Ground-state bootstrap of two coupled Kerr oscillators with one-photon driving

Bosonic modes a and b have, with no cut-off on the number of quanta,
  H = a†²a² + a†a + 2(a† + a) + b†²b² + b†b + 2(b† + b) − 0.5(a†²b² + b†²a²).
Bound its lowest eigenvalue E₀ on both sides.

Bounds, including derived ones, are rounded outwards (lower ones down, upper ones up). Widths and growth factors come from the printed numbers, and keep two significant digits.

Means are taken in a ground state, averaged over (a, b) → (b, a) and complex conjugation, so they are real. The equations of motion are
  [a, H] = 2a†a² − a†b² + a + 2
  [b, H] = −b†a² + 2b†b² + b + 2
Stationarity, ⟨[O, H]⟩ = 0, gives
  O = a: 2⟨a†a²⟩ − ⟨b†²a⟩ + ⟨a⟩ + 2 = 0
  O = a²: 4⟨a†a³⟩ − 2⟨a†ab²⟩ + 4⟨a²⟩ − ⟨b²⟩ + 4⟨a⟩ = 0
  O = ab: −⟨b†a³⟩ + 2⟨a†a²b⟩ + 2⟨b†ab²⟩ − ⟨b†³a⟩ + 2⟨ab⟩ + 2⟨a⟩ + 2⟨b⟩ = 0
  O = b: −⟨b†a²⟩ + 2⟨b†b²⟩ + ⟨b⟩ + 2 = 0
No operator lowers the ground energy, so ⟨O†[H, O]⟩ ≥ 0:
  O = a: −2⟨a†²a²⟩ + ⟨b†²a²⟩ − ⟨a†a⟩ − 2⟨a⟩ ≥ 0
  O = a†: 2⟨a†²a²⟩ − ⟨b†²a²⟩ + 5⟨a†a⟩ + 2⟨a⟩ + 1 ≥ 0
  O = a†a: 2⟨b†²a²⟩ − 2⟨a⟩ ≥ 0
  O = a†b: ⟨a†b†²a³⟩ + 2⟨a†²b†a²b⟩ − ⟨b†³a²b⟩ − 2⟨a†b†²ab²⟩ + ⟨b†²a²⟩ + 4⟨a†b†ab⟩ − 2⟨b†²b²⟩ − 2⟨a†ab⟩ + 2⟨b†ab⟩ − 2⟨b⟩ ≥ 0

By themselves, squares O†O with O above degree 2 add nothing, since their leading terms can't cancel. They count in the rows that impose both ⟨O†O⟩ ≥ 0 and ⟨O†[H, O]⟩ ≥ 0. The table has the least and greatest ⟨H⟩ that the constraints allow, for all O up to a degree, from exactly checked semidefinite duals. The width between them is relative to 0.137, the best upper bound's gain over the best coherent state, whose energy is about −5.

constraints | free moments | lower | upper | width | seconds
squares only | 21 | −5.13720 | none | — | 0.03
both, degree 2 | 32 | −5.13720 | −5.020 | 0.86 | 0.07
both, degree 3 | 71 | −5.13683922 | −5.1368372 | 1.5×10⁻⁵ | 0.4
both, degree 4 | 130 | −5.136839048 | −5.136839047 | 7.3×10⁻⁹ | 5

A trial state with 30 oscillator states a mode gives E₀ ≤ −5.136839047. With constraints left out at degree 3, each bound's distance from the opposite end of the best interval, [−5.136839048, −5.136839047], grows by the factor in brackets:

restriction | lower | upper
O above degree 2 only annihilates | −5.13698 (×810) | −5.1351 (×940)
O above degree 2 has at most one creation operator | −5.136850 (×63) | −5.13618 (×360)
no O above degree 2 mixes modes | −5.136890 (×290) | −5.13613 (×380)
⟨O†[H, O]⟩ ≥ 0 only to degree 2, stationarity kept | −5.13683960 (×3.2) | −5.13640 (×240)
⟨O†O⟩ only to degree 2 | −5.13697 (×760) | −5.13647 (×200)

With ⟨H⟩ at most the trial state's energy, the constraints bound other means, beside uncertified values.

mean of | certified at degree 3 | an optimum with squares only
a†a | [1.06627, 1.06629] | 1.07
a†²a² | [0.87970, 0.87971] | 0.88
a† + a | [−2.04194, −2.04193] | −2.04
a†² + a² | [1.81905, 1.81906] | 1.82
a†b + b†a | [2.10765, 2.10766] | 2.11
a†b† + ab | [2.00042, 2.00044] | 2.00
a†b†ab | [1.07192, 1.07194] | 1.07

The best coherent state, rounded to a = −1 and b = −1, gives E₀ ≤ −5.000. The ratio ⟨a†²a²⟩/⟨a†a⟩² is in [0.7737, 0.7738], so the number distribution is narrower than Poisson's. The variance of a + a† is in [0.7820, 0.7822], below the vacuum's 1. The covariance of a†a and b†b is negative, in [−0.06506, −0.06499].